Young-diagram inequalities for an SU(3) strip with four sites, one hexagon, one octagon and one pendant site per cell

For each n ∈ ℤ, the sites aₙ, bₙ, cₙ and dₙ have three states (colours), P swaps two sites, and

H = Σₙ [4 [P(aₙ, bₙ) + P(aₙ, aₙ₊₁) + P(bₙ, cₙ) + P(cₙ, cₙ₊₁)] + 3 P(cₙ, dₙ)].

Bound the ground-state energy per cell, e, in exact rationals.

Bounds are rounded outwards (lower ones down, upper ones up), but values after ≈ are rounded to the nearest. The gap and percentages come from the printed bounds.

Averaged over n, let x = ⟨P(aₙ, bₙ)⟩, y = ⟨P(aₙ, aₙ₊₁)⟩, z = ⟨P(bₙ, cₙ)⟩, u = ⟨P(cₙ, dₙ)⟩ and v = ⟨P(cₙ, cₙ₊₁)⟩, so that e = 4x + 4y + 4z + 3u + 4v. A block here is two groups of sites, with one coupling inside each and one between them. The sum P(A) of all swaps in a group equals Σ(column − row) over the boxes of its Young diagram, which has at most three rows and is written by row lengths. The swaps across are P(A; B) = P(A ∪ B) − P(A) − P(B), and α⊗β → γ gives the diagrams of A, B and A ∪ B. A block's lowest level is a linear inequality on the means, and a linear program combines these.

Single bonds give x ≥ −1, y ≥ −1, z ≥ −1, u ≥ −1 and v ≥ −1, so e ≥ −4 − 4 − 4 − 3 − 4 = −19. Such blocks of three gain nothing in x, y, z, u and v alone.

Blocks of four sites:
- P(a₁, b₂, a₃; a₂) is least for [21]⊗[1] → [211], at −2 − 0 = −2, so x + 2y ≥ −2 (the last optimum had −3).
- P(b₁, d₁, c₂; c₁) is least for [21]⊗[1] → [211], at −2 − 0 = −2, so z + u + v ≥ −2 (was −3).
- P(c₁, b₂, c₃; c₂) is least for [21]⊗[1] → [211], at −2 − 0 = −2, so z + 2v ≥ −2 (was −3).
Then e = 2x + 2(x + 2y) + (1/2)z + 3(z + u + v) + (1/2)(z + 2v) ≥ −2 − 4 − 1/2 − 6 − 1 = −27/2 = −13.5. An optimal point is x = −1, y = −1/2, z = −1, u = −1/2, v = −1/2.

Blocks of five sites:
- P(c₁, b₂, d₂, c₃; c₂) is least for [22]⊗[1] → [221], at −2 − 0 = −2, tied with [31]⊗[1] → [311], so z + u + 2v ≥ −2 (was −5/2).
Then e = 2x + 2(x + 2y) + z + 2(z + u + v) + (z + u + 2v) ≥ −2 − 4 − 1 − 4 − 2 = −13. An optimal point is x = −1, y = −1/2, z = −1, u = −1, v = 0. Such blocks of six gain nothing in x, y, z, u and v alone.

Bring in the uncoupled p = ⟨P(aₙ, cₙ)⟩, which must cancel in the end:
- P(a₁, b₂, c₂, a₃; a₂) is least for [22]⊗[1] → [221], at −2 − 0 = −2, tied with [31]⊗[1] → [311], so x + 2y + p ≥ −2.
- 2P(a₁, c₁; b₁) − P(a₁, c₁) is least for [11]⊗[1] → [111], at 2(−3 + 1) − (−1) = −3, tied with [2]⊗[1] → [21], so 2x + 2z − p ≥ −3.
Then e = (x + 2y) + (x + 2y + p) + (2x + 2z − p) + 2(z + u + 2v) + u ≥ −2 − 2 − 3 − 4 − 1 = −12. An optimal point is x = −1, y = −1/2, z = −1/2, u = −1, v = −1/4, p = 0.

All two-group blocks of up to six among nine consecutive sites (ordered a₁, b₁, c₁, d₁, a₂, …), with 26 unknowns, give e ≥ −11.8272 from 15 inequalities, a separate certificate that is not printed. The uncoupled p was picked with hindsight, by trying subsets of the means in this program's certificate.

From above, take products of antisymmetrized blocks. A swap is −1 inside one, and between blocks its mean is the chance of equal colours. Periods of 1, 2 and 3 cells were searched.
- Single sites, repeated every two cells: give colour 1 to a₁, c₁, b₂, d₂ and colour 2 to b₁, d₁, a₂, c₂. Then x = 0, y = 0, z = 0, u = 0 and v = 0, so e ≤ 0.
- Pairs, repeated every two cells: antisymmetrize b₁c₁ in colours {1, 2} and a₂b₂ in colours {1, 2}; give colour 1 to d₂ and colour 3 to a₁, d₁, c₂. Then x = (0 − 1)/2 = −1/2, y = 0, z = (−1 + 0)/2 = −1/2, u = 0 and v = 0, so e ≤ −4.
- Up to three sites, repeated every three cells: antisymmetrize a₁a₂a₃ in a singlet, b₁c₁d₁ in a singlet, b₂c₂d₂ in a singlet and b₃c₃d₃ in a singlet. Then x = 1/3, y = (−2×1 + 1/3)/3 = −5/9, z = −1, u = −1 and v = 1/3, so e ≤ −59/9 ≈ −6.5556.

Numerically, weighted clusters of 9 sites certify e ≥ −11.339 (0.4 s for the best cluster tried), and a matrix-product state of bond dimension 32 certifies e ≤ −9.212 (3 s). The gap between the rational bounds −11.8272 (from all two-group blocks) and −59/9 is 5.27, about 34% of the best upper bound's depth below the infinite-temperature energy of 19/3.

The matrix-product state has x = −0.719, y = −0.342, z = −0.699, u = −0.484, v = −0.181 and p = −0.020 (uncertified).

With coupling J on the x, y, z and v bonds, e = Jx + Jy + Jz + 3u + Jv. Leaving out the uncoupled pairs, the inequalities above give:

J | optimal x, y, z, u, v | e ≥
0 to 6 | −1, −1/2, −1, −1, 0 | −3 − (5/2)J
6 to 12 | −1, −1/2, −1, 0, −1/2 | −3J